Infinite repulsion and resonating singlets on a graph of seven sites and twelve bonds

N electrons, at most one to a site, have the one-particle Hamiltonian T for each spin. Enclose the lowest eigenvalue E₀ for
  (a) T = (−2c₁†c₂ − 2c₁†c₃ − 2c₁†c₄ − 3c₂†c₃ − 3c₂†c₄ − 2c₂†c₅ − c₂†c₆ − 2c₂†c₇ − 5c₃†c₄ − 4c₃†c₇ − 4c₄†c₇ − 2c₅†c₆ + h.c.) − 5c₁†c₁ − 4c₂†c₂ − 7c₃†c₃ − 7c₄†c₄ − 6c₅†c₅ + c₆†c₆ − 6c₇†c₇; N = 6
  (b) T = (−2c₁†c₂ − 4c₁†c₃ + 2c₁†c₄ − 4c₂†c₃ + 2c₂†c₄ − 2c₂†c₅ + c₂†c₆ + c₂†c₇ + 4c₃†c₄ + 2c₃†c₇ − c₄†c₇ + 2c₅†c₆ + h.c.) − 6c₁†c₁ − 3c₂†c₂ − 15c₃†c₃ − 2c₄†c₄ − 7c₅†c₅; N = 6
  (c) T = (−2c₁†c₂ − c₁†c₃ − c₁†c₄ − 4c₂†c₃ − 3c₂†c₄ − 2c₂†c₅ − 4c₂†c₆ − c₂†c₇ − 3c₃†c₄ − 2c₃†c₇ − c₄†c₇ − 2c₅†c₆ + h.c.) − 15c₂†c₂ − 8c₃†c₃ − 2c₄†c₄ − c₅†c₅ − 6c₆†c₆; N = 6

Bounds are rounded outwards (lower ones down, upper ones up). Percentages come from the rounded numbers as printed.

(a) Let P remove double occupancy, so that the Hamiltonian is H = PTP, summed over spins. For b = Σ vᵢcᵢ, the positive operator bPb†, summed over spins, acts as 2Σ vᵢ²(1 − nᵢ) minus the cross terms of b†b (Brandt and Giesekus). With b = 2c₁ + c₂ + c₃ + c₄, c₂ + 2c₅ + c₆, c₂ + 2c₃ + 2c₄ + 2c₇, the vᵢ² add to (4, 3, 5, 5, 4, 1, 4), and
  H = Σ bPb† − 52 + 3n₁ + 2n₂ + 3n₃ + 3n₄ + 2n₅ + 3n₆ + 2n₇.
Filling the six sites with the smallest coefficients gives E₀ ≥ −52 + 15 = −37.

Apply every b† of both spins to the vacuum, and then P. Each Pb† annihilates the result, since Pb†P = Pb† and b†² = 0. Up to a common factor, each b†↑b†↓ places one singlet (i,j) = (c†ᵢ↑c†ⱼ↓ + c†ⱼ↑c†ᵢ↓)/√2 with amplitude vᵢvⱼ. Two coverings of the same sites form loops together, and overlap by (−½)^(N/2 − loops). Each row collects the coverings with the same empty sites:
empty sites | state | squared norm
1 | 8(2,3)(4,7)(5,6) + 8(2,4)(3,7)(5,6) + 4(2,7)(3,4)(5,6) | 64 + 64 + 16 − 64 − 32 − 32 = 16
2 | 16(1,3)(4,7)(5,6) + 16(1,4)(3,7)(5,6) | 256 + 256 − 256 = 256
3 | 16(1,2)(4,7)(5,6) + 8(1,4)(2,7)(5,6) | 256 + 64 − 128 = 192
4 | 16(1,2)(3,7)(5,6) + 8(1,3)(2,7)(5,6) | 256 + 64 − 128 = 192
5 | 8(1,3)(2,6)(4,7) + 8(1,4)(2,6)(3,7) | 64 + 64 − 64 = 64
6 | 16(1,3)(2,5)(4,7) + 16(1,4)(2,5)(3,7) | 256 + 256 − 256 = 256
7 | 16(1,2)(3,4)(5,6) + 8(1,3)(2,4)(5,6) + 8(1,4)(2,3)(5,6) | 256 + 64 + 64 − 128 − 128 − 64 = 64
The squares vanish on this state. Its energy is the rest of H with every nᵢ = 1, less the empty sites' coefficients averaged by these norms: ⟨H⟩ = −34 − (656·3 + 384·2)/1040 = −2381/65 ≤ −36.6307.

Hence −37 ≤ E₀ ≤ −36.6307, a gap of 23% of the trial energy's depth below the best single configuration (at −35). Numerically (uncertified) E₀ ≈ −36.6607, so the lower bound has 92% of the slack.

(b) With b = 2c₁ + c₂ + 2c₃ − c₄, c₂ + 2c₅ − c₆, c₂ + 2c₃ − c₄ − c₇, the vᵢ² add to (4, 3, 8, 2, 4, 1, 1), and
  H = Σ bPb† − 46 + 2n₁ + 3n₂ + n₃ + 2n₄ + n₅ + 2n₆ + 2n₇.
Filling the six sites with the smallest coefficients gives E₀ ≥ −46 + 10 = −36.

The projected product has the parts
empty sites | state | squared norm
1 | −4(2,3)(4,7)(5,6) − 4(2,4)(3,7)(5,6) − 4(2,7)(3,4)(5,6) | 16 + 16 + 16 − 16 − 16 − 16 = 0
2 | −8(1,3)(4,7)(5,6) − 8(1,4)(3,7)(5,6) | 64 + 64 − 64 = 64
3 | −4(1,2)(4,7)(5,6) − 4(1,4)(2,7)(5,6) | 16 + 16 − 16 = 16
4 | 8(1,2)(3,7)(5,6) + 8(1,3)(2,7)(5,6) | 64 + 64 − 64 = 64
5 | −4(1,3)(2,6)(4,7) − 4(1,4)(2,6)(3,7) | 16 + 16 − 16 = 16
6 | 8(1,3)(2,5)(4,7) + 8(1,4)(2,5)(3,7) | 64 + 64 − 64 = 64
7 | 8(1,2)(3,4)(5,6) + 8(1,3)(2,4)(5,6) + 8(1,4)(2,3)(5,6) | 64 + 64 + 64 − 64 − 64 − 64 = 0
So ⟨H⟩ = −33 − (128·2 + 64·3 + 32)/224 = −246/7 ≤ −35.1428.

Hence −36 ≤ E₀ ≤ −35.1428, a gap of 40% of the trial energy's depth below the best single configuration (at −33). Numerically E₀ ≈ −35.1960, so the lower bound has 94% of the slack.

(c) With b = c₁ + 2c₂ + c₃ + c₄, 2c₂ + c₅ + 2c₆, c₂ + 2c₃ + c₄ + c₇, the vᵢ² add to (1, 9, 5, 2, 1, 4, 1), and
  H = Σ bPb† − 46 + 2n₁ + 3n₂ + 2n₃ + 2n₄ + n₅ + 2n₆ + 2n₇.
Filling the six sites with the smallest coefficients gives E₀ ≥ −46 + 11 = −35.

The projected product has the parts
empty sites | state | squared norm
1 | 4(2,3)(4,7)(5,6) + 8(2,4)(3,7)(5,6) + 2(2,7)(3,4)(5,6) | 16 + 64 + 4 − 32 − 8 − 16 = 28
2 | 2(1,3)(4,7)(5,6) + 4(1,4)(3,7)(5,6) | 4 + 16 − 8 = 12
3 | 4(1,2)(4,7)(5,6) + 2(1,4)(2,7)(5,6) | 16 + 4 − 8 = 12
4 | 8(1,2)(3,7)(5,6) + 2(1,3)(2,7)(5,6) | 64 + 4 − 16 = 52
5 | 4(1,3)(2,6)(4,7) + 8(1,4)(2,6)(3,7) | 16 + 64 − 32 = 48
6 | 2(1,3)(2,5)(4,7) + 4(1,4)(2,5)(3,7) | 4 + 16 − 8 = 12
7 | 8(1,2)(3,4)(5,6) + 2(1,3)(2,4)(5,6) + 4(1,4)(2,3)(5,6) | 64 + 4 + 16 − 16 − 32 − 8 = 28
So ⟨H⟩ = −32 − (132·2 + 12·3 + 48)/192 = −541/16 = −33.8125.

Hence −35 ≤ E₀ ≤ −33.8125, a gap of 66% of the trial energy's depth below the best single configuration (at −32). Numerically E₀ ≈ −33.9116, so the lower bound has 92% of the slack.